Energy bounds for the spin-½ Heisenberg chain with bonds from the substitution A → AB, B → AAAA

An infinite chain has spins Sₙ of length ½ (ħ = 1). A bond of type A adds −0.5 Sₙ·Sₙ₊₁ to H, and one of type B adds Sₙ·Sₙ₊₁. The letters are those of the infinite word that A → AB, B → AAAA generates. Bound the ground-state energy per site, e.

Bounds are rounded outwards (lower ones down, upper ones up). Gaps come from the printed bounds.

The word begins ABAAAAABABABABABAAAAABAA. The letter counts transform by [[1, 4], [1, 0]], with leading eigenvalue (1 + √17)/2, so A and B have frequencies (7 − √17)/4 and (−3 + √17)/4. Counting longer words in the substituted ones gives theirs likewise. Share each term equally among the windows of three spins that hold it. H is the sum of the windows' operators, so e is at least the mean of their lowest levels.

bonds | frequency | operator | lowest level
AA | (5 − √17)/2 | −0.25 S₁·S₂ − 0.25 S₂·S₃ | −0.125
AB | (−3 + √17)/4 | −0.25 S₁·S₂ + 0.5 S₂·S₃ | −(1 + 2√7)/16 ≈ −0.3932
BA | (−3 + √17)/4 | 0.5 S₁·S₂ − 0.25 S₂·S₃ | −(1 + 2√7)/16 ≈ −0.3932

So e ≥ −0.2757.

On four spins equal shares give −0.2753. Shares may depend on the word, if they still add up along the chain. These optimized and rounded ones do better:

bonds | frequency | operator | lowest level
AAA | (15 − 3√17)/8 | −0.5 S₂·S₃ | −0.125
AAB | (5 − √17)/8 | −0.5 S₂·S₃ + 0.5 S₃·S₄ | −√3/4 ≈ −0.4330
ABA | (−3 + √17)/4 | 0 | 0
BAA | (5 − √17)/8 | 0.5 S₁·S₂ − 0.5 S₂·S₃ | −√3/4 ≈ −0.4330
BAB | (−11 + 3√17)/8 | 0.5 S₁·S₂ − 0.5 S₂·S₃ + 0.5 S₃·S₄ | −(1 + 2√7)/8 ≈ −0.7864

So e ≥ −0.2707.

On five spins equal shares give −0.2709. These optimized and rounded ones do better:

bonds | frequency | operator | lowest level
AAAA | (5 − √17)/4 | −0.25 S₂·S₃ − 0.25 S₃·S₄ | −0.125
AAAB | (5 − √17)/8 | 0 | 0
AABA | (5 − √17)/8 | −0.25 S₁·S₂ − 0.35 S₂·S₃ + 0.5 S₃·S₄ − 0.15 S₄·S₅ | −0.4884
ABAA | (5 − √17)/8 | −0.15 S₁·S₂ + 0.5 S₂·S₃ − 0.35 S₃·S₄ − 0.25 S₄·S₅ | −0.4884
ABAB | (−11 + 3√17)/8 | −0.15 S₁·S₂ + 0.45 S₂·S₃ − 0.1 S₃·S₄ + 0.05 S₄·S₅ | −0.3868
BAAA | (5 − √17)/8 | 0 | 0
BABA | (−11 + 3√17)/8 | 0.05 S₁·S₂ − 0.1 S₂·S₃ + 0.45 S₃·S₄ − 0.15 S₄·S₅ | −0.3868

So e ≥ −0.2669.

From above, cut the chain into blocks in symmetrized ground states, so that cut bonds average to zero. For example, open blocks have ground energies −0.125 for A, −0.750 for B, −0.375 for AAA, −0.908 for AAB, −0.866 for ABA and −1.521 for BAB. Optimized cuts give e ≤ −0.237 for blocks of up to 2 spins, −0.253 for 4, −0.2574 for 6, −0.2584 for 8, −0.2601 for 10, −0.2609 for 12 and −0.2613 for 14. With up to six, the main blocks are BAAAA (33% of the spins), AAAAB (33%) and BABAB (26%). After 7 substitutions A and B become blocks of 622 and 984 spins that tile the chain with the frequencies of A and B. On them, matrix-product states of bond dimension 16 have energies of at most −167.02 and −250.95, so the mean energy over the mean length gives e ≤ −0.2633.

In the optimized lower bounds below, each window may pass to the next any operator on their common spins, which can beat the shares printed above. A gap is the distance to −0.2633, as a fraction of |e| ≈ 0.2633.

spins | words | equal shares | gap | optimized | gap | time
3 | 3 | −0.2757 | 4.7% | −0.2757 | 4.7% | 0.08 s
4 | 5 | −0.2753 | 4.6% | −0.2707 | 2.8% | 0.1 s
5 | 7 | −0.2709 | 2.9% | −0.2667 | 1.3% | 0.3 s
6 | 10 | −0.2696 | 2.4% | −0.2652 | 0.72% | 0.8 s
7 | 12 | −0.2686 | 2.0% | −0.2647 | 0.53% | 1 s
8 | 14 | −0.2680 | 1.8% | −0.2645 | 0.46% | 8 s

Hence −0.2645 ≤ e ≤ −0.2633. The lower bound comes from the optimized windows of eight spins in this table, by a separate certificate that is not printed.